An organic radical with 8 nuclei, in a field

An electron spin 1/2 has H = 100 Sᶻ + Σ A S·I (model values, MHz) with 2 × ¹⁹F (I = 1/2, A = 50), 3 × ¹H (I = 1/2, A = 6) and 3 × ¹⁹F (I = 1/2, A = 1). Bound the lowest energy E at M = Sᶻ + Σ Iᶻ = −5/2 and −1/2.

Bounds are rounded outwards (lower ones down, upper ones up), and the pieces' minima and the coefficients in Hψ/ψ are rounded down. Gains and percentages come from the printed bounds.

A star of bonds has no sign problem, so by Perron–Frobenius each group's total spin K is maximal in the lowest state, K = (1, 3/2, 3/2). Give each a piece A S·K + βSᶻ − μm, with m = Sᶻ + Kᶻ. These sum to H − μM if Σβ = 100 + 2μ, and then E ≥ μM + the sum of their minima. Their lower Breit–Rabi levels are −A/4 − μm − ½√(A²(K+½)² + 2Aβm + β²), or AK/2 ± β/2 − μm in the stretched states m = ±(K+½). With μ = 0, β = (87, 11, 2) gives E ≥ −78.727 − 11.463 − 1.983 = −92.173 at every M.

Barta's bound is E ≥ min Hψ/ψ for any ψ > 0, with the off-diagonal elements made negative. View a group as 2K qubits with n up, and take ψ = Π zⁿ. To the diagonal energy, flip-flops add −Σ|A|z(2K − n)/2 with the electron up, and −Σ|A|n/(2z) with it down.

M = −5/2. The basis state Sᶻ = −1/2, Kᶻ = (1, −3/2, −3/2) gives E ≤ −(100 + 50×1 − 6×3/2 − 1×3/2)/2 = −69.75. With μ = −19 the minima are:
  A = 50, β = 87, at m = 1/2: −12.5 + 9.5 − ½√(75² + 4350 + 87²) ≥ −69.227
  A = 6, β = −8, at m = −2 (stretched): 4.5 + 4 − 38 ≥ −29.500
  A = 1, β = −17, at m = −2 (stretched): 0.75 + 8.5 − 38 ≥ −28.750
So E ≥ −69.227 − 29.500 − 28.750 + 47.5 = −79.977. With z = (2.2, 0.09, 0.014), Hψ/ψ is at least:
  electron up, Σn = 1: −91.081 + 80n₁ + 3.27n₂ + 0.507n₃, least at (0, 0, 1): −90.574
  electron down, Σn = 2: −19.75 − 36.364n₁ − 36.334n₂ − 36.215n₃, least at (2, 0, 0): −92.478
So E ≥ −92.478 by Barta. Diagonalizing 9 states certifies [−79.8920, −79.8919], with ⟨Kᶻ⟩ ≈ (0.92, −1.49, −1.50).

M = −1/2. The basis state Sᶻ = −1/2, Kᶻ = (1, 1/2, −3/2) gives E ≤ −(100 + 50×1 + 6×1/2 − 1×3/2)/2 = −75.75. With μ = −2.2 the minima are:
  A = 50, β = 79, at m = 1/2: −12.5 + 1.1 − ½√(75² + 3950 + 79²) ≥ −74.281
  A = 6, β = 16.6, at m = 0: −1.5 − ½√(12² + 16.6²) ≥ −11.742
  A = 1, β = 0, at m = −2 (stretched): 0.75 + 0 − 4.4 ≥ −3.650
So E ≥ −74.281 − 11.742 − 3.650 + 1.1 = −88.573. With z = (2.16, 1.76, 1), Hψ/ψ is at least:
  electron up, Σn = 3: −105.59 + 79n₁ + 8.28n₂ + n₃, least at (0, 0, 3): −102.59
  electron down, Σn = 4: −19.75 − 36.575n₁ − 4.705n₂ − n₃, least at (2, 2, 0): −102.31
So E ≥ −102.59 by Barta. Diagonalizing 19 states certifies [−85.2613, −85.2612], with ⟨Kᶻ⟩ ≈ (0.93, 0.50, −1.50).

Each bound's distance from the upper end of E's enclosure, relative to that end's gain below the basis state. The last two bounds optimize a log ψ that is quadratic in the n's:
M | gain | pieces | Barta | quadratic, lower | quadratic, upper
−5/2 | 10.1419 | 0.84% | 124% | −79.8921 (<0.01%) | −79.8919 (<0.01%)
−1/2 | 9.5112 | 35% | 182% | −85.69 (4.5%) | −85.2611 (<0.01%)